A ladder of bounds on the lowest ¹Σg⁺, ³Σu⁺ and ¹Σu⁺ levels of Be₄¹⁴⁺ (line with spacings R, 3R/2 and R, R = 0.8 bohr)

Two electrons move in the continuum around fixed nuclei: Be(1), Be(2), Be(3) and Be(4) lie on a line in that order, with spacings R, 3R/2 and R, where R = 0.8. In atomic units Ĥ = h₁ + h₂ + 1/r₁₂, with h = −∇²/2 − 4/r_Be(1) − 4/r_Be(2) − 4/r_Be(3) − 4/r_Be(4). Energies omit the nuclear repulsion, 2·16/0.8 + 16/1.2 + 2·16/2 + 16/2.8 ≈ 75.048. The point group is D∞h, of whose rotations about the z axis only multiples of 45° are used to sort the states. In each of the sectors ¹Σg⁺ (totally symmetric), ³Σu⁺ (transforming like z) and ¹Σu⁺, the levels are E₀ ≤ E₁ ≤ …, with each multiplet counted once. Enclose E₀.

Bounds are rounded outwards (lower ones and ρ down, upper ones up). Percentage gaps come from the printed numbers.

The simplest bound unites the centres. With the hydrogen-like g_A = −∇²/2 − 16/r_A, h = (1/4)g_Be(1) + (1/4)g_Be(2) + (1/4)g_Be(3) + (1/4)g_Be(4), so dropping the repulsion and filling each g's shells gives at least −256 for singlets (1s²) and −160 for triplets (1s 2s). The states of h below −6.2 are counted by the eigenvalues above 1 of its Birman–Schwinger kernel. Expanding that in 2024 Sturmians, with a bound on the rest, shows that eigenvalue number 24 is at most 0.989, so there are only 23: 5×σg + 4×σu + 3×πu + 2×πg + δg + δu. Gaussian orbitals |i⟩ approximate those, and 2×σg + πg + σu more allow for correlation. Bounds on their residuals prove h ≥ Σ eᵢ|i⟩⟨i| − 6.2(1 − P), where P projects on all 28. These are the main ones used below, with their radius about the centre of charge, their mean inverse distance from each kind of centre (which shows where they sit) and their e:

orbital | √⟨r²⟩ | ⟨1/r_Be(1)⟩ | ⟨1/r_Be(2)⟩ | e
1σg | 0.868 | 1.10 | 2.17 | −18.915
1σu | 0.954 | 1.24 | 2.10 | −18.532
2σg | 1.28 | 1.97 | 1.22 | −15.707
2σu | 1.28 | 1.94 | 1.44 | −15.259

¹Σg⁺ has 7·8/2 (σg⊗σg) + 5·6/2 (σu⊗σu) + 3·4/2 (πu⊗πu) + 3·4/2 (πg⊗πg) + 1·2/2 (δg⊗δg) + 1·2/2 (δu⊗δu) = 57 configurations. ³Σu⁺ has 7·5 (σg⊗σu) + 3·3 (πu⊗πg) + 1·1 (δg⊗δu) = 45 configurations. ¹Σu⁺ has 7·5 (σg⊗σu) + 3·3 (πu⊗πg) + 1·1 (δg⊗δu) = 45 configurations. Without repulsion a configuration has its bare energy, the sum of its e. A state with an electron outside P is only known to lie above −18.915 − 6.2 = −25.115, a ceiling on every bound from these orbitals. Bazley's projection restores part of the repulsion: by Cauchy–Schwarz, 1/r₁₂ is at least the operator that is (Q r₁₂ Q)⁻¹ on a set Q of configurations and 0 elsewhere, so that replacement lowers every level.

Alone in Q, a configuration is lifted by 1/⟨r₁₂⟩, which is less than its true ⟨1/r₁₂⟩, while the others stay at their bare energies. The lowest few are:

sector | configuration | bare | ⟨r₁₂⟩ | bare + 1/⟨r₁₂⟩ | ⟨1/r₁₂⟩
¹Σg⁺ | (1σg)² | −18.915 − 18.915 = −37.830 | 1.068 | −36.89 | 1.48
¹Σg⁺ | (1σu)² | −18.532 − 18.532 = −37.064 | 1.163 | −36.20 | 1.44
¹Σg⁺ | 1σg 2σg | −18.915 − 15.707 = −34.622 | 1.295 | −33.85 | 1.37
¹Σg⁺ | 1σu 2σu | −18.532 − 15.259 = −33.791 | 1.303 | −33.02 | 1.53
³Σu⁺ | 1σg 1σu | −18.915 − 18.532 = −37.447 | 1.616 | −36.83 | 0.684
³Σu⁺ | 1σu 2σg | −18.532 − 15.707 = −34.239 | 1.520 | −33.58 | 0.898
³Σu⁺ | 1σg 2σu | −18.915 − 15.259 = −34.174 | 1.403 | −33.46 | 0.919
³Σu⁺ | 2σg 2σu | −15.707 − 15.259 = −30.966 | 2.322 | −30.54 | 0.496
¹Σu⁺ | 1σg 1σu | −18.915 − 18.532 = −37.447 | 0.6204 | −35.84 | 2.21
¹Σu⁺ | 1σu 2σg | −18.532 − 15.707 = −34.239 | 1.262 | −33.45 | 1.41
¹Σu⁺ | 1σg 2σu | −18.915 − 15.259 = −34.174 | 1.305 | −33.41 | 1.43
¹Σu⁺ | 2σg 2σu | −15.707 − 15.259 = −30.966 | 0.7337 | −29.60 | 2.08

With Q made of all configurations of the lowest orbitals (48 s in all), each sector's first two levels are bounded as follows:

orbitals | size of Q in ¹Σg⁺ | E₀ ≥ | E₁ ≥ | size of Q in ³Σu⁺ | E₀ ≥ | E₁ ≥ | size of Q in ¹Σu⁺ | E₀ ≥ | E₁ ≥
1 | 1 | −37.064 | −36.894 | 0 | −37.447 | −34.239 | 0 | −37.447 | −34.239
2 | 2 | −36.928 | −35.722 | 1 | −36.829 | −34.239 | 1 | −35.836 | −34.239
3 | 4 | −36.891 | −35.693 | 2 | −36.800 | −34.174 | 2 | −35.835 | −34.174
4 | 6 | −36.889 | −35.622 | 4 | −36.790 | −33.639 | 4 | −35.740 | −33.675
7 | 10 | −36.887 | −35.571 | 6 | −36.788 | −33.626 | 6 | −35.694 | −33.660
11 | 18 | −36.881 | −35.548 | 13 | −36.783 | −33.616 | 13 | −35.669 | −33.656
23 | 36 | −36.880 | −35.535 | 27 | −36.782 | −33.612 | 27 | −35.654 | −33.653
26 | 45 | −36.878 | −35.507 | 34 | −36.782 | −33.612 | 34 | −35.628 | −33.652
28 | 57 | −36.876 | −35.500 | 45 | −36.780 | −33.607 | 45 | −35.620 | −33.650

For a normalized ψ of K symmetrized correlated Gaussians, λ = ⟨Ĥ⟩ is an upper bound and r = (Ĥ − λ)ψ is the residual. If λ < ρ ≤ E₁, then (Ĥ − E₀)(Ĥ − ρ) ≥ 0, which gives Temple's E₀ ≥ λ − ‖r‖²/(ρ − λ). Even with half its kinetic energy, h is certified to stay above −34. So with T the electrons' kinetic energy and any s > 0, Ĥ + c ≥ (T + s)/2 for c = 68 + s/2. Dividing the product by Ĥ + c discounts the residual's short wavelengths, and gives the weighted bound E₀ ≥ λ − μ(ρ + c)/(ρ − λ) for a certified μ ≥ 2⟨r|(T + s)⁻¹|r⟩. Both norms are rounded up far enough to cover the rounding of λ.

¹Σg⁺ has ρ = −35.5, s = 10 and c = 73:

K | λ | ‖r‖² | μ | Temple's bound | weighted bound | seconds
4 | −36.284 | 104 | 0.699 | −169.0 | −69.719 | 0.3
8 | −36.640 | 95.0 | 0.360 | −120.0 | −48.483 | 0.6
16 | −36.791 | 61.8 | 0.108 | −84.7 | −39.929 | 1.4
32 | −36.839 | 33.4 | 0.0262 | −61.8 | −37.573 | 3.1
64 | −36.8486 | 14.4 | 0.00323 | −47.6 | −36.9385 | 8.1
128 | −36.84973 | 5.69 | 0.000282 | −41.07 | −36.85757 | 26
256 | −36.849824 | 2.24 | 2.65×10⁻⁵ | −38.51 | −36.850561 | 95

In the last row ρ − λ = 1.349824, so the weighted bound subtracts 2.65×10⁻⁵·37.5/1.349824 ≤ 0.000737.

³Σu⁺ has ρ = −33.61, s = 10 and c = 73:

K | λ | ‖r‖² | μ | Temple's bound | weighted bound | seconds
4 | −36.244 | 129 | 0.862 | −85.3 | −49.135 | 0.3
8 | −36.620 | 90.0 | 0.305 | −66.6 | −40.612 | 0.6
16 | −36.735 | 56.2 | 0.0710 | −54.8 | −37.630 | 1.3
32 | −36.762 | 27.7 | 0.0118 | −45.56 | −36.910 | 3.2
64 | −36.7665 | 10.7 | 0.00128 | −40.16 | −36.7825 | 8.4
128 | −36.76702 | 4.08 | 9.35×10⁻⁵ | −38.06 | −36.76819 | 26
256 | −36.767056 | 1.54 | 1.19×10⁻⁵ | −37.255 | −36.767205 | 89

In the last row ρ − λ = 3.157056, so the weighted bound subtracts 1.19×10⁻⁵·39.39/3.157056 ≤ 0.000149.

¹Σu⁺ has ρ = −33.65, s = 10 and c = 73:

K | λ | ‖r‖² | μ | Temple's bound | weighted bound | seconds
4 | −34.862 | 121 | 0.871 | −134.7 | −63.141 | 0.2
8 | −35.221 | 89.7 | 0.323 | −92.4 | −43.312 | 0.5
16 | −35.355 | 61.8 | 0.109 | −71.7 | −37.871 | 1.4
32 | −35.399 | 34.6 | 0.0260 | −55.2 | −35.984 | 2.9
64 | −35.4083 | 14.0 | 0.00326 | −43.38 | −35.4813 | 8.2
128 | −35.40953 | 5.92 | 0.000299 | −38.78 | −35.41622 | 25
256 | −35.409632 | 1.90 | 2.57×10⁻⁵ | −36.49 | −35.410207 | 95

In the last row ρ − λ = 1.759632, so the weighted bound subtracts 2.57×10⁻⁵·39.35/1.759632 ≤ 0.000575.

Here are the lower bounds together. In brackets is each one's gap to the best upper bound, relative to the ionization energy (the ion's ground energy, from a separate trial function, less this level's upper bound: −18.911 + 36.849 = 17.938 for ¹Σg⁺, −18.911 + 36.767 = 17.856 for ³Σu⁺, −18.911 + 35.409 = 16.498 for ¹Σu⁺).

method | ¹Σg⁺ | ³Σu⁺ | ¹Σu⁺
united centres | −256 (1222%) | −160 (690%) | −256 (1337%)
bare | −37.830 (5.5%) | −37.447 (3.8%) | −37.447 (12%)
Bazley, one configuration | −37.064 (1.2%) | −36.829 (0.35%) | −35.836 (2.6%)
Bazley, 28 orbitals | −36.876 (0.15%) | −36.780 (0.072%) | −35.620 (1.3%)
Temple | −38.51 (9.3%) | −37.255 (2.7%) | −36.49 (6.5%)
weighted | −36.850561 (0.0041%) | −36.767205 (0.00083%) | −35.410207 (0.0035%)
E₀ ∈ | [−36.850561, −36.849824] | [−36.767205, −36.767056] | [−35.410207, −35.409632]

³Σu⁺ − ¹Σg⁺ is in [0.082619, 0.083505], and the first row whose bound on ³Σu⁺ proves that order is "Bazley, one configuration". ¹Σu⁺ − ¹Σg⁺ is in [1.439617, 1.440929], and the first row whose bound on ¹Σu⁺ proves that order is "Bazley, one configuration". Adding at least 75.047 for the centres puts ¹Σg⁺ above 38.196, at least 54.196 above separated ground-state Be³⁺ + Be³⁺ + Be⁴⁺ + Be⁴⁺ (−8 − 8 = −16). Adding at least 75.047 for the centres puts ³Σu⁺ above 38.279, at least 54.279 above separated ground-state Be³⁺ + Be³⁺ + Be⁴⁺ + Be⁴⁺. The lowest triplet is ³Σu⁺, as the same methods give ³Σg⁺ ≥ −33.892, ³Πu ≥ −28.894, ³Πg ≥ −28.562 and at least −25.716 in every other sector. The last trial functions have these means, which are not bounds (Σ runs over the electrons, and equivalent centres are averaged):

state | kinetic energy | r₁₂ | 1/r₁₂ | Σ1/r_Be(1) | Σ1/r_Be(2)
¹Σg⁺ | 14.862 | 1.59 | 0.744 | 2.378 | 4.179
³Σu⁺ | 15.308 | 1.67 | 0.658 | 2.437 | 4.155
¹Σu⁺ | 14.205 | 0.735 | 1.847 | 2.532 | 3.901